Lowest level of a quantum-well structure with 200 meV barriers

In this cross-section the outer rectangles reach to infinity. The inner columns are 5, 3 and 6 nm wide, and the inner rows, from the top, 6 and 6 nm high.

  1   [2]   3    4    5
  6   [7]  [8]   9   10
[11] [12] [13] [14]  15
 16   17   18  [19]  20

Brackets mark the well material, with V = 0 and effective mass m = 0.2. Elsewhere V = 200 meV and m = 0.22. Bound the lowest level E of −∇·c∇ + V in the plane, where c = (38.1/m) meV·nm², and its binding energy below the continuum of the quantum wells. Then bound the probabilities of some well-occupied rectangles.

Bounds, including those on the binding energy and probabilities, are rounded outwards (lower ones down, upper ones up). Gaps, binding energies and the probabilities' ranges come from the printed bounds.

In meV and nm, c = 190.5 in the well and 173.2 outside. Motion along any one column or row costs at least that line's one-dimensional lowest level ε.

line | well widths | ε ≥
column 1, 6, 11, 16 | 6 nm | 28.7
column 2, 7, 12, 17 | unbounded | 0
column 3, 8, 13, 18 | 12 nm | 9.5
column 4, 9, 14, 19 | unbounded | 0
column 5, 10, 15, 20 | no well | 200
row 1, 2, 3, 4, 5 | 5 nm | 37.2
row 6, 7, 8, 9, 10 | 8 nm | 18.5
row 11, 12, 13, 14, 15 | unbounded | 0
row 16, 17, 18, 19, 20 | 6 nm | 28.7

The outermost lines put the continuum's edge between 28.731 and 28.732. With ε as the potential along the other axis, and the smaller c throughout, the adiabatic bound is E ≥ 8.4 by columns and 11.6 by rows. Hard walls around an 8×12 nm rectangle give E ≤ 190.5×13π²/576 ≤ 42.5, too high to show binding.

Hersch's method gives each shared border its own number p, and adds p∫ψ² over that border to the energy on one side and −p∫ψ² on the other, which changes nothing in total. Each rectangle then separates into intervals with these Robin coefficients at their ends (c∂ψ/∂n + pψ = 0), and E is at least the lowest rectangle's level. The table gives each interval's two coefficients and its ground state, with rounded constants and coordinates measured within the rectangle, and adds up the exact levels, each rounded down.

rectangle | x ends: ground state | y ends: ground state | level ≥
1 | (open, −176): exp(1.02x) | (−2, open): exp(−0.0115y) | 200 − 178.9 − 0.1 = 21.0
2 | (176, 122): sin(0.425x + 0.43) | (−54, open): exp(−0.283y) | 34.3 − 15.4 = 18.9
3 | (−122, 166): sinh(0.701(3−x) + 0.93) | (−128, open): exp(−0.739y) | 200 − 85.2 − 94.7 = 20.1
4 | (−166, 154): cosh(0.959(6−x) + 1.6) | (−62, open): exp(−0.358y) | 200 − 159.2 − 22.2 = 18.6
5 | (−154, open): exp(−0.889x) | (−86, open): exp(−0.497y) | 200 − 137.0 − 42.8 = 20.2
6 | (open, −140): exp(0.808x) | (−108, 2): cosh(0.624(6−y) + 0.019) | 200 − 113.2 − 67.5 = 19.3
7 | (140, 18): sin(0.298x + 0.39) | (−14, 54): sin(0.0995(6−y) + 0.34) | 16.9 + 1.8 = 18.7
8 | (−18, 142): sin(0.295(3−x) + 0.38) | (−20, 128): sin(0.105(6−y) + 0.16) | 16.5 + 2.1 = 18.6
9 | (−142, 20): cosh(0.820(6−x) + 0.14) | (−106, 62): cosh(0.612(6−y) + 0.67) | 200 − 116.5 − 65.0 = 18.5
10 | (−20, open): exp(−0.115x) | (−176, 86): cosh(1.02(6−y) + 0.53) | 200 − 2.4 − 178.9 = 18.7
11 | (open, −36): exp(0.189x) | (174, 108): sin(0.365y + 0.38) | −6.9 + 25.3 = 18.4
12 | (36, 0): cos(0.169(5−x)) | (180, 14): sin(0.262y + 0.27) | 5.4 + 13.0 = 18.4
13 | (0, 18): cos(0.170x) | (134, 20): sin(0.265y + 0.36) | 5.4 + 13.3 = 18.7
14 | (−18, 182): sin(0.138(6−x) + 0.14) | (36, 106): sin(0.282(6−y) + 0.47) | 3.6 + 15.1 = 18.7
15 | (−182, open): exp(−1.05x) | (16, 176): sin(0.273(6−y) + 0.26) | 200 − 191.3 + 12.8 = 21.5
16 | (open, −24): exp(0.139x) | (open, −174): exp(1.00y) | 200 − 3.4 − 174.9 = 21.7
17 | (24, 20): cos(0.214x − 0.57) | (open, −180): exp(1.04y) | 200 + 7.9 − 187.1 = 20.8
18 | (−20, −108): cosh(0.659x − 0.18) | (open, −134): exp(0.774y) | 200 − 75.2 − 103.7 = 21.1
19 | (108, 176): sin(0.365(6−x) + 0.38) | (open, −36): exp(0.189y) | 25.4 − 6.9 = 18.5
20 | (−176, open): exp(−1.02x) | (open, −16): exp(0.0924y) | 200 − 178.9 − 1.5 = 19.6

Hence E ≥ 18.4, set by rectangles 11 and 12. Subdividing tightens this. Each row below uses the optimal p on its grid for the lower bound, and Rayleigh–Ritz with piecewise biquadratic functions for the upper one. Those end in exponential tails.

parts per inner side | per open side | numbers p | lower | upper | gap/binding | time
1 | 1 | 31 | 18.72 | 22.67 | 45% | 8 ms
2 | 2 | 142 | 19.50 | 20.13 | 7.2% | 30 ms
4 | 4 | 604 | 19.82 | 19.99 | 1.9% | 70 ms
8 | 8 | 2488 | 19.926 | 19.967 | 0.47% | 0.4 s
16 | 17 | 10676 | 19.955 | 19.966 | 0.13% | 4.8 s

It binds by 8.765 to 8.777 meV (the table divides by the first), where the adiabatic bound allows 17.2 and the certificate 10.4.

Add a potential ±v where the ground state has probability P. As a trial state it gives E(±v) ≤ E ± vP, so with E ≤ 19.966, Hersch's lower bounds on E(+v) and E(−v) confine P.

place | v | E(+v) ≥ | E(−v) ≥ | proved range of P | best trial state
12 | 2 | 20.480 | 19.336 | 25.7% to 31.5% | 28.7%
7 | 2 | 20.310 | 19.506 | 17.2% to 23.0% | 20.1%
13 | 2 | 20.265 | 19.569 | 14.9% to 19.9% | 17.4%
14 | 2 | 20.133 | 19.687 | 8.3% to 14.0% | 11.1%
the barrier | 5 | 20.034 | 19.815 | 1.3% to 3.1% | 2.2%